Partition function of an Ising spin glass on a preferential-attachment graph

Spins σ = ±1 on sites a to l have H = −ΣJσσ′ over 20 bonds.
J = 1: ac, ai, al, bc, bf, cd, ck, dl
J = −1: ad, af, ag, bh, dk, fh, fi
J = 2: bj, ce
J = −2: ae, dg, ij
Bound ln Z at kT = 3.

Bounds are rounded outwards (lower ones down, upper ones up), and the gaps between them come from the printed numbers.

As a trial state, keep only the tree ae, ai, al, bj, ce, ck, dg, dl, fh, fi, ij. Correlations multiply along it, with t₁ = tanh(1/3) = 0.3215 and t₂ = tanh(2/3) = 0.5828, so the other bonds' J⟨σσ⟩ are: ac via e, −t₂²; ad via l, −t₁²; af via i, t₁²; ag via ld, t₁²t₂; bc via jiae, t₁t₂⁴; bf via ji, t₁t₂²; bh via jif, t₁²t₂²; cd via eal, −t₁²t₂²; dk via laec, t₁³t₂². Gibbs–Bogoliubov adds (−t₂² + t₁²t₂ + t₁t₂² + t₁³t₂² + t₁t₂⁴)/T to 12 ln 2 + 5 ln cosh(2/3) + 6 ln cosh(1/3), so ln Z ≥ 9.641. Retuning the tree's correlations gives 9.739, with fi moving most, to −0.64.

If a random tree contains each bond with probability ρ, then H is the mean of tree models with couplings J/ρ, and convexity bounds ln Z from above. With the two trees
ad, ae, af, ai, al, bj, cd, ck, dg, fh, ij
ac, ag, bc, bf, bh, bj, ce, dg, dk, dl, fi
equally likely, ln Z ≤ 12 ln 2 + (19/2) ln cosh(2/3) + (3/2) ln cosh(4/3) ≤ 11.350. Weighting all spanning trees by Π|J| makes ρ = |J| times the effective resistance: it runs from about 0.29 on ac to about 0.74 on dg. The unrounded values give 11.321.

Any n sites can hold Σρ ≤ n − 1, and within that limit the best ρ evens out |J|/ρ. Taking the densest part each time, and then contracting it, gives the bonds among a, c, d, e, g, with Σ|J| = 10 for four tree bonds; then af, ai, bc, bf, bj, fi, ij, with Σ|J| = 9 for four tree bonds; then the rest, with Σ|J| = 6 for three tree bonds. So ln Z ≤ 12 ln 2 + 4 ln cosh(5/6) + 4 ln cosh(3/4) + 3 ln cosh(2/3) ≤ 11.227, whatever the signs.

Splitting Z by the relative signs of some spins merges them into one, which feels the sum of their fields. Each line bounds one branch's ln Z with its own best ρ, after any constant ΣJσσ′/T among the merged spins.
a = d: field 2c − 2e − f − 3g + i − k + 2l; −1/3 + 11 ln 2 + 3 ln cosh(1) + 4 ln cosh(3/4) + 3 ln cosh(2/3) ≤ 10.249
a = −d: field −2e − f + g + i + k; 1/3 + 11 ln 2 + 6 ln cosh(13/18) + 2 ln cosh(2/3) + ln cosh(1/3) ≤ 9.873
a = d = c: field b − f − 3g + i + 2l; 1/3 + 10 ln 2 + ln cosh(1) + 4 ln cosh(3/4) + 2 ln cosh(2/3) ≤ 9.14662
a = d = −c: field −b − 4e − f − 3g + i − 2k + 2l; −1 + 10 ln 2 + ln cosh(4/3) + ln cosh(1) + 4 ln cosh(3/4) + 3 ln cosh(2/3) ≤ 8.72813
a = −d = c: field b − f + g + i + 2k; 1/3 + 10 ln 2 + 4 ln cosh(3/4) + 2 ln cosh(2/3) + ln cosh(1/3) ≤ 8.76739
a = −d = −c: field −b − 4e − f + g + i; 1/3 + 10 ln 2 + ln cosh(4/3) + 4 ln cosh(3/4) + ln cosh(2/3) + ln cosh(1/3) ≤ 9.26727
The table sums Z over these branches and those of further splits, giving each its own retuned tree for the lower bound. The spins are picked greedily for the upper bound, in an untimed search. Gaps are relative to ln Z − 12 ln 2, which by enumeration is 1.753.
spins merged | ln Z ≥ | ln Z ≤ | gap | time
ad | 9.806 | 10.772 | 55% | 0.09 s
adc | 9.935 | 10.391 | 26% | 0.2 s
adcf | 10.007 | 10.165 | 9.0% | 0.2 s
adcfj | 10.055 | 10.113 | 3.3% | 0.3 s
adcfjb | 10.071 | 10.072 | 0.057% | 0.08 s

Of seven rings of 3 bonds, acd, ace, adg, adl and cdk are frustrated; of seven rings of 4 bonds, acbf is frustrated. Enumeration gives the levels −19 (×2), −17 (×8), −15 (×22), −13 (×28), … and ln Z = 10.071. Bethe's choice ρ = 1 gives 10.174, which the bounds already show to be too high. At other temperatures, without branching, ln Z is bounded as follows.
T | tree ≥ | exact | reweighted ≤
12 | 8.40 | 8.44 | 8.52
6 | 8.66 | 8.78 | 9.10
3/2 | 14.29 | 14.60 | 17.90
3/4 | 26.18 | 26.32 | 34.06